Handy–Bessis bounds for the potential −0.5/r + 0.5r² + 0.25r⁴ (three dimensions, ℓ = 1)

A particle in three dimensions has H = ½p² + V(r), with V = −0.5/r + 0.5r² + 0.25r⁴ and ħ = m = 1. Its angular momentum is ℓ = 1. Bound the lowest level of this sector, E₀.

Bounds, including derived ones, are rounded outwards (lower ones down, upper ones up). Widths and widening factors come from the printed numbers.

The reduced radial function u obeys −0.5u″ + Uu = Eu, with U = r⁻² − 0.5r⁻¹ + 0.5r² + 0.25r⁴, and vanishes at the origin like r². The lowest state has no node, so μₜ = ∫rᵗ Gu dr, with G = r², are the moments of a positive measure. For a test function Gh, (H − E)Gh = GR with
  R = −0.5h″ − 2r⁻¹h′ + (0.25r⁴ + 0.5r² − 0.5r⁻¹ − E)h.
At E = E₀, ∫GRu dr = 0. Taking h = rᵗ gives
  0.25μₜ₊₄ + 0.5μₜ₊₂ − Eμₜ − 0.5μₜ₋₁ − 0.5t(t + 3)μₜ₋₂ = 0
With μ₀ = 1, in terms of E, μ₁, μ₋₁, μ₂ and μ₃,
  μ₄ = 4E + 2μ₋₁ − 2μ₂
  μ₅ = 2 + 4Eμ₁ + 8μ₋₁ − 2μ₃
  μ₆ = 20 − 8E + 2μ₁ − 4μ₋₁ + 4μ₂ + 4Eμ₂
  μ₇ = −4 + 36μ₁ − 8Eμ₁ − 16μ₋₁ + 2μ₂ + 4μ₃ + 4Eμ₃

Their Hankel matrix must be positive, also when weighted by r⁻¹. For instance,
  μ₂μ₄ − μ₃² = 4Eμ₂ − 2μ₂² + 2μ₂μ₋₁ − μ₃² ≥ 0
  μ₃μ₅ − μ₄² = −16E² + 16Eμ₂ + 2μ₃ − 16Eμ₋₁ + 4Eμ₁μ₃ − 4μ₂² + 8μ₂μ₋₁ − 2μ₃² + 8μ₃μ₋₁ − 4μ₋₁² ≥ 0
Where that fails, some h has R > 0, which the integral above forbids at E₀. At E = 2.4,
  h = r² − 4.4r + 5.1
  h′ = 2r − 4.4
  h″ = 2
  R = 0.25r⁶ − 1.1r⁵ + 1.775r⁴ − 2.2r³ + 0.15r² + 10.06r − 15.04 + 6.25r⁻¹
R is positive for r > 0, with minimum 0.12 at r ≈ 0.926. As h > 0 too, the local energy E + R/h exceeds E, and E₀ > 2.4 (Barta).
At E = 3.8,
  h = r⁴ − 6r³ + 10r² + r − 9.9
  h′ = 4r³ − 18r² + 20r + 1
  h″ = 12r² − 36r + 20
  R = 0.25r⁸ − 1.5r⁷ + 3r⁶ − 2.75r⁵ − 1.275r⁴ + 22.8r³ − 53.95r² + 45.2r − 12.88 + 2.95r⁻¹
R is positive for r > 0, with minimum 0.057 at r ≈ 1.48. Here h changes sign at r ≈ 1.92. Kept only where h < 0, so that hR < 0, the test function is a trial state of energy below E, so E₀ < 3.8.
The table has the best bounds found as more moments are used, each with an exactly checked h. Diagonalization guides the search for E. The interval's width is relative to the first excitation energy in this sector, E₁ − E₀ ≈ 3.90.

moments up to | matrix size | E₀ | width | seconds
r⁴ | 3 | none | — | 0.01
r⁶ | 4 | ≥ 2.5 | — | 0.02
r⁸ | 5 | [2.71, 3.61] | 0.23 | 0.02
r¹⁰ | 6 | [3.03, 3.20] | 0.044 | 0.03
r¹² | 7 | [3.097, 3.123] | 0.0067 | 0.03
r¹⁴ | 8 | [3.1060, 3.1099] | 0.0010 | 0.04
r¹⁶ | 9 | [3.10818, 3.10886] | 1.7×10⁻⁴ | 0.05
r²⁰ | 11 | [3.1083818, 3.108405] | 5.9×10⁻⁶ | 0.08
r²⁴ | 13 | [3.10838569, 3.1083864] | 1.8×10⁻⁷ | 0.1

With moments up to r¹⁰: leaving out the matrix weighted by r⁻¹ widens the interval to [2.0, 7.5], by a factor of 32. Any positive factor may multiply both the measure and the test function, which changes the recursion. With moments up to r¹⁰, and factors scaled to the diagonalized state's size:

factor | E₀ | width
exp(−r) | [3.072, 3.18] | 0.028
exp(−2r) | [3.02, 3.128] | 0.028
exp(−6r) | [3.00, 3.39] | 0.10
exp(−0.4r²) | [3.097, 3.117] | 0.0051
exp(−r²) | [3.1063, 3.1114] | 0.0013
exp(−2r²) | [−8.9, 3.33] | 3.1

With the factor exp(−r²),
  R = −0.5h″ + (2r − 2r⁻¹)h′ + (0.25r⁴ − 1.5r² + 5 − 0.5r⁻¹ − E)h
  0.25μₜ₊₄ − 1.5μₜ₊₂ + [(2t + 5) − E]μₜ − 0.5μₜ₋₁ − 0.5t(t + 3)μₜ₋₂ = 0
At E = 3.06,
  h = r⁴ − 10r³ + 36r² − 25r + 69
  h′ = 4r³ − 30r² + 72r − 25
  h″ = 12r² − 60r + 72
  R = 0.25r⁸ − 2.5r⁷ + 7.5r⁶ + 8.75r⁵ − 26.81r⁴ − 42.4r³ + 101.34r² − 26.5r − 33.64 + 15.5r⁻¹
R is positive for r > 0, with minimum 0.35 at r ≈ 1.34. Also h > 0, so E₀ > 3.06.
At E = 3.117,
  h = r⁴ − 2r³ − 2.26r² + 1.9r − 15
  h′ = 4r³ − 6r² − 4.52r + 1.9
  h″ = 12r² − 12r − 4.52
  R = 0.25r⁸ − 0.5r⁷ − 2.065r⁶ + 3.475r⁵ + 9.523r⁴ − 19.116r³ − 3.79558r² + 26.5077r − 17.895 + 3.7r⁻¹
R is positive for r > 0, with minimum 0.011 at r ≈ 1.20. Here h changes sign at r ≈ 3.06, so E₀ < 3.117.

moments up to | E₀ with this factor | width | seconds
r⁴ | none | — | 0.01
r⁶ | [2.96, 3.53] | 0.15 | 0.02
r⁸ | [3.071, 3.115] | 0.011 | 0.03
r¹⁰ | [3.1063, 3.1114] | 0.0013 | 0.04
r¹² | [3.10826, 3.10881] | 1.4×10⁻⁴ | 0.05
r¹⁴ | [3.10833, 3.1083904] | 1.5×10⁻⁵ | 0.06
r¹⁶ | [3.1083844, 3.1083902] | 1.5×10⁻⁶ | 0.06
r²⁰ | [3.10838574, 3.10838581] | 1.8×10⁻⁸ | 0.08

E₀ is concave in the coefficient of r⁴ in V, with slope ⟨r⁴⟩. The same method gives E₀ ≥ 3.0270613 at 0.22 and E₀ ≥ 3.1851043 at 0.28. The chords to E₀ ≤ 3.10838581 at 0.25 put ⟨r⁴⟩ in [2.55, 2.72], and diagonalization gives 2.63.

Let E* be the lowest level for ℓ = 2. With test functions r³ exp(−r²) h,
  R = −0.5h″ + (2r − 3r⁻¹)h′ + (0.25r⁴ − 1.5r² + 7 − 0.5r⁻¹ − E)h
  0.25μₜ₊₄ − 1.5μₜ₊₂ + [(2t + 7) − E]μₜ − 0.5μₜ₋₁ − 0.5t(t + 5)μₜ₋₂ = 0
  μ₄ = −28 + 4E + 2μ₋₁ + 6μ₂
  μ₅ = 2 − 36μ₁ + 4Eμ₁ + 12μ₋₁ + 6μ₃
  μ₆ = −140 + 24E + 2μ₁ + 12μ₋₁ − 8μ₂ + 4Eμ₂
At E = 4.6,
  h = r² − r + 5
  h′ = 2r − 1
  h″ = 2
  R = 0.25r⁶ − 0.25r⁵ − 0.25r⁴ + 1.5r³ − 1.1r² − 4.9r + 5.5 + 0.5r⁻¹
R is positive for r > 0, with minimum 0.50 at r ≈ 1.34. Also h > 0, so E* > 4.6.
At E = 4.917,
  h = r⁴ − 2r³ − 1.45r² + 0.8r − 14.8
  h′ = 4r³ − 6r² − 2.9r + 0.8
  h″ = 12r² − 12r − 2.9
  R = 0.25r⁸ − 0.5r⁷ − 1.8625r⁶ + 3.2r⁵ + 8.558r⁴ − 17.866r³ − 3.62035r² + 27.9914r − 21.0784 + 5r⁻¹
R is positive for r > 0, with minimum 0.020 at r ≈ 1.25. Here h changes sign at r ≈ 2.97, so E* < 4.917.
Moments up to r²⁰ put E* in [4.90967889, 4.90967897], and E* − E₀ in [1.80129308, 1.80129323].